A spin glass with local fields on the honeycomb lattice, repeating every 32 sites

The infinite honeycomb lattice consists of the integer points (x, y) with x − y not divisible by 3, with metric R² = x² + xy + y². Spins σ = ±1 have H = −Σ J σσ′ − Σ η σ, with bonds on the pairs at R² = 1. The couplings have periods (4,4) and (−4,8). A cell's sites are a (1,0), b (0,1), c (2,1), d (0,2), e (1,2), f (3,2), g (−1,3), h (1,3), i (2,3), j (4,3), k (−1,4), l (0,4), m (2,4), n (3,4), o (−2,5), p (0,5), q (1,5), r (3,5), s (−2,6), t (−1,6), u (1,6), v (2,6), w (−3,7), x (−1,7), y (0,7), z (2,7), A (−2,8), B (0,8), C (1,8), D (−1,9), F (1,9), G (0,10). Two letters name a bond, which may cross into the next cell. Unless listed, J = 1 and η = 0.

Sample 1: J = −1 on cA, im, jn, jw, uv, uy, BC, BD; η = −1 on e, j, y; η = 1 on i, r, u, D; η = −2 on s; η = 2 on a, b, c, l, F.
Sample 2: J = −1 on cA, fi, fG, im, os, pq; η = −1 on m, p; η = 1 on d, A; η = −2 on f, l, C; η = 2 on e.
Sample 3: J = −1 on cD, eh, fG, hl, mn, mq, xy, xA, FG; η = −1 on f, k, o, u; η = 1 on a, A, G; η = −2 on v; η = 2 on p.
Sample 4: J = −1 on eh, fi, fD, fG, jn, ko, nr, pq, uv, xy, FG; η = −1 on b; η = 1 on t, C; η = −2 on c, d, g; η = 2 on m, v, x, z, B, F.

Bound each sample's ground-state energy per cell, E₀, over all configurations of the infinite lattice.

Per cell, E = −S + 2W, where S is the sum of the strengths |J| and |η|, and W is that sum over the broken (positive) terms. A loop with a negative product of J, or a path [a…b] with a negative product of J and its two end fields, must break one of these terms. If such loops and paths are weighted so that those through each term add to at most its strength, their total weight is at most W. Those tried here repeat no letter, paths have at most 6 terms, and loops must close in the infinite lattice.

Sample 1 has S = 67. Its shortest candidate has 3 terms ([ce]), and the best weights give W ≥ 1. Breaking ce in every cell would pay for it, but gives [aws] no break. Allowing up to 4, 5, 6 terms (11, 26, 57 candidates) gives 6, 7, 8.
The certificate puts weight 1 on [ce], [aws], [aAc], [jGF], [soF], [brvu], [imnr], [lptxy]. So E₀ ≥ −67 + 2·8 = −51.
Setting σ = −1 only on j, s, t, x, y, A, B breaks aA, im, jG, os, pt, sw, uv, e (a single letter is a field), so W = 8 and E₀ = −51. The shortest loops and paths proved 13% of W.

Sample 2 has S = 60. Its shortest candidates have 4 terms ([ecA], [ehl], [mqp]), and the best weights give W ≥ 3. Breaking ce, eh, mq in every cell would pay for these, but gives [dgkl] no break. Allowing up to 5, 6, 10 terms (14, 35, 59 candidates) gives 6, 23/3, 8.
The certificate puts weight 1 on [ehl]; 1/2 on [mqp], [dgkl], [ecDf], [fGFC], abdecA, fimnjG, jwsoFG, klptso, [dbrnm], [edgzC], [fimqp], [lptxA], [AxyBC], awstxyBDcA. So E₀ ≥ −60 + 2·8 = −44.
Setting σ = +1 only on c, d, e, h, i breaks bd, cD, dg, fG, hl, os, pq, A, so W = 8 and E₀ = −44. The shortest loops and paths proved 38% of W. A ground state can break terms with spare strength only at zero density, and here these are ab, aw, br, fD, gk, gz, hi, jn, jw, ko, nr, oF, qu, rv, uv, uy, vz, zC, BC, BD, CF, f, C.

Sample 3 has S = 59. Its shortest candidates have 4 terms ([klp], [pqu]), and the best weights give W ≥ 2. Breaking kl, pq in every cell would pay for these, but gives [awso] no break. Allowing up to 5, 6, 10 terms (9, 26, 42 candidates) gives 4, 11/2, 6.
The certificate puts weight 1 on [oklp], [abdgk]; 1/2 on [ptxA], [pquv], [uyxA], jwsoFG, [fimqu], [vrnjG], fimnjwsoFG, mnrvuyxtpq. So E₀ ≥ −59 + 2·6 = −47.
Setting σ = −1 only on f, g, h, i, k, m, o, u, v, y, z, B, C, D, F breaks dg, kl, os, qu, rv, xA, so W = 6 and E₀ = −47. The shortest loops and paths proved 33% of W. Strength is spare on aw, aA, br, ce, cA, cD, de, eh, fD, fG, gz, hi, hl, st, vz, yB, zC, BC, BD, CF, f, v, G.

Sample 4 has S = 69. Its shortest candidate has 3 terms ([gz]), and the best weights give W ≥ 1. Breaking gz in every cell would pay for it, but gives [brv] no break. Allowing up to 4, 5, 6 terms (8, 24, 63 candidates) gives 5, 6, 9.
The certificate puts weight 1 on [gz], [cAx], [cDB], [xyB], [dbrv], [mquv], dehlkg, [bawst], [mifGF]. So E₀ ≥ −69 + 2·9 = −51.
Setting σ = −1 only on a, b, c, d, e, g, j, k, q, r, u, w, y, A, D, G breaks fi, gz, kl, mq, rv, sw, xA, yB, BD, so W = 9 and E₀ = −51. The shortest loops and paths proved 11% of W.

All this took 0.3 s, with the cell's loops and paths already listed.